Twelve strictly correlated electrons in a harmonic dot

In the continuous plane, twelve electrons have the angle-averaged density ρ of oscillator orbitals of unit length. By radial nodes and angular momentum, the occupations are 1 in (0, 0), 2 in (0, 1), 1 in (1, 0), 2 in (0, 2), 2 in (1, 1), 2 in (0, 3), 1 in (2, 0) and 1 in (1, 2). Pairs at distance d repel with w = 1/d. V is the least mean repulsion of any plan, a joint distribution of the 12 positions with density ρ.

Bounds on V and on integrals are rounded outwards (lower ones down, upper ones up), and percentages come from the printed numbers unless stated otherwise. The tangent's constant term is rounded down.

For a closed-form bound, project each position stereographically to a unit vector X in three dimensions, with r = 1.4 on the equator. Then 1/d = cc′/|X − X′| for c² = 2.8/(1.96 + r²). By its tangent in |X − X′|² near 1.5², 1/|X − X′| is at least 0.7037 + 0.2963 X·X′. The pair sums are squares of Σc and ΣcX less self-terms, and a mean square is at least the squared mean. With ∫ρc ≥ 9.513, ∫ρc² ≤ 7.973 and |∫ρcX| ≥ 0.32, this gives V ≥ ½[0.7037(9.513² − 7.973) + 0.2963(0.32² − 7.973)] ≥ 27.8.

Upper bounds. The mean number N(r) within r is 1, 2, … at r = 0.615, 0.894, 1.11, 1.30, 1.49, 1.67, 1.85, 2.03, 2.22, 2.43, 2.71. Cut ρ into 2400 thin annuli of equal weight, deal them into 200 equally likely configurations, optimize each one's angles and rotate it at random. Placing electrons at N(r) = t, 1 + t, 2 + t, … for 0 < t < 1 gives V ≤ 31.544, the zigzag t, 2 − t, 2 + t, 4 − t, 4 + t, … gives 31.472, and annealing the deal gives 31.450 (6 s).

Lower bounds. Suppose w ≥ g = u(r) + u(r′) + Σ_{l≤L} K_l(r, r′) cos lθ at all radii and mutual angles θ, where each kernel K_l is positive semidefinite. Summed over all pairs and self-pairs, its term is a sum of squared multipole moments, which average at least those of ρ (zero for l > 0). So V ≥ 11∫ρu + ½∬ρρK₀ − ½Σ∫ρK_l(r, r). A semidefinite program finds g in 20 radial splines, and interval arithmetic checks it everywhere, lowering it slightly where needed. Gaps to the best plan are relative to its repulsion:
L | unknowns | V ≥ | gap | time | g at r = r′ = 1.7
0 | 210 | 22.030 | 30% | 3 s | 0.294
1 | 420 | 28.025 | 11% | 4 s | 0.414 + 0.172 cos θ
2 | 630 | 30.167 | 4.1% | 6 s | 0.483 + 0.273 cos θ + 0.083 cos 2θ
3 | 840 | 31.009 | 1.4% | 8 s | 0.530 + 0.344 cos θ + 0.138 cos 2θ + 0.045 cos 3θ
4 | 1050 | 31.312 | 0.44% | 7 s | 0.561 + 0.393 cos θ + 0.178 cos 2θ + 0.075 cos 3θ + 0.024 cos 4θ
6 | 1470 | 31.413 | 0.12% | 18 s | 0.586 + 0.433 cos θ + 0.210 cos 2θ + 0.101 cos 3θ + 0.043 cos 4θ + 0.015 cos 5θ + 0.003 cos 6θ
8 | 1890 | 31.414 | 0.11% | 22 s | 0.586 + 0.433 cos θ + 0.211 cos 2θ + 0.101 cos 3θ + 0.043 cos 4θ + 0.015 cos 5θ + 0.003 cos 6θ
Terms of g under 0.0005 in size are left out.

So 31.414 ≤ V ≤ 31.450. What follows is uncertified. In the best plan, multipole fluctuations account for 6% of the unrounded gap (l = 0), 7% (l = 1), 12% (l = 2), 4% (l = 3), 6% (l = 4) and 3% (l = 5). The rest is any other l, w − g on the plan's pairs, and discretization.

The bound's derivative approximates the Kantorovich potential v = δV/δρ; a trap −v would balance the repulsion. The last three columns are averages over the best plan, for an electron at r and for the count within r:
r | N(r) | ρ | v − v(3.2) | r² × outward force | distance to nearest neighbour | count's variance
0.26 | 0.20 | 0.90 | 4.15 | 0.03 | 1.2 | 0.16
0.47 | 0.61 | 0.82 | 4.03 | 0.16 | 1.2 | 0.24
0.84 | 1.78 | 0.75 | 3.67 | 0.87 | 1.1 | 0.30
1.1 | 2.94 | 0.71 | 3.32 | 1.76 | 1.2 | 0.15
1.3 | 3.98 | 0.66 | 3.01 | 2.81 | 1.2 | 0.35
1.6 | 5.63 | 0.55 | 2.48 | 4.77 | 1.2 | 0.88
1.8 | 6.74 | 0.49 | 2.11 | 6.11 | 1.3 | 0.45
2 | 7.85 | 0.44 | 1.74 | 7.29 | 1.4 | 0.30
2.2 | 8.92 | 0.37 | 1.38 | 8.26 | 1.4 | 0.54
2.5 | 10.30 | 0.25 | 0.897 | 9.46 | 1.6 | 0.33
2.9 | 11.45 | 0.10 | 0.345 | 10.42 | 1.8 | 0.51
3.2 | 11.82 | 0.037 | 0 | 10.78 | 2.0 | 0.15

How closely the rounded series for g follow w at r = r′ = 1.7 (rounded and not yet lowered, they can slightly exceed it):
θ | w | L = 1 | L = 2 | L = 4 | L = 8
15° | 2.253 | 0.580 | 0.819 | 1.160 | 1.284
30° | 1.136 | 0.563 | 0.761 | 0.978 | 1.029
45° | 0.769 | 0.536 | 0.676 | 0.762 | 0.767
60° | 0.588 | 0.500 | 0.578 | 0.582 | 0.585
75° | 0.483 | 0.459 | 0.482 | 0.468 | 0.480
90° | 0.416 | 0.414 | 0.400 | 0.407 | 0.415
105° | 0.371 | 0.369 | 0.340 | 0.370 | 0.370
120° | 0.340 | 0.328 | 0.305 | 0.339 | 0.339
150° | 0.304 | 0.265 | 0.288 | 0.298 | 0.305
180° | 0.294 | 0.242 | 0.293 | 0.295 | 0.294

Each program's dual is a relaxed pair distribution. In any plan 12 + 2⟨Σ_{i<j} cos lθ⟩ is a mean square, but these distributions need to keep it nonnegative only for l ≤ L:
l | L = 1 | L = 2 | L = 4 | L = 8 | plan
1 | 0.4 | 0.1 | 0.2 | 0.3 | 0.3
2 | −114 | 1.7 | 0.3 | 0.4 | 0.4
3 | 44 | −104 | 2.8 | 0.7 | 0.6
4 | 125 | 54 | 7 | 9 | 8
5 | −36 | 23 | −57 | 2.9 | 4
6 | −82 | 101 | 70 | 1.7 | 2.1

Some of the plan's configurations, as radii and angles from the outermost, with their repulsion before rounding:
2.8 at 0°, 2.8 at 110°, 2.3 at 294°, 2.3 at 173°, 2.2 at 233°, 1.5 at 77°, 1.5 at 29°, 1.3 at 333°, 1.2 at 133°, 1.1 at 269°, 1.1 at 199°, 0.19 at 51°: repulsion 31.1
3.0 at 0°, 2.9 at 118°, 2.2 at 295°, 2.2 at 183°, 2.0 at 239°, 1.6 at 35°, 1.6 at 83°, 1.3 at 340°, 1.3 at 138°, 0.94 at 277°, 0.93 at 201°, 0.33 at 58°: repulsion 31.1
3.1 at 0°, 3.1 at 126°, 2.2 at 297°, 2.2 at 189°, 1.9 at 243°, 1.7 at 87°, 1.6 at 39°, 1.3 at 345°, 1.3 at 141°, 0.86 at 284°, 0.86 at 202°, 0.42 at 63°: repulsion 31.0
2.8 at 0°, 2.5 at 166°, 2.3 at 84°, 2.1 at 262°, 1.8 at 308°, 1.8 at 217°, 1.6 at 43°, 1.5 at 123°, 1.1 at 351°, 0.98 at 177°, 0.71 at 267°, 0.51 at 78°: repulsion 31.7
3.2 at 0°, 2.5 at 179°, 2.1 at 268°, 2.0 at 90°, 1.8 at 313°, 1.7 at 45°, 1.7 at 134°, 1.7 at 224°, 1.2 at 359°, 0.90 at 179°, 0.65 at 277°, 0.58 at 80°: repulsion 31.7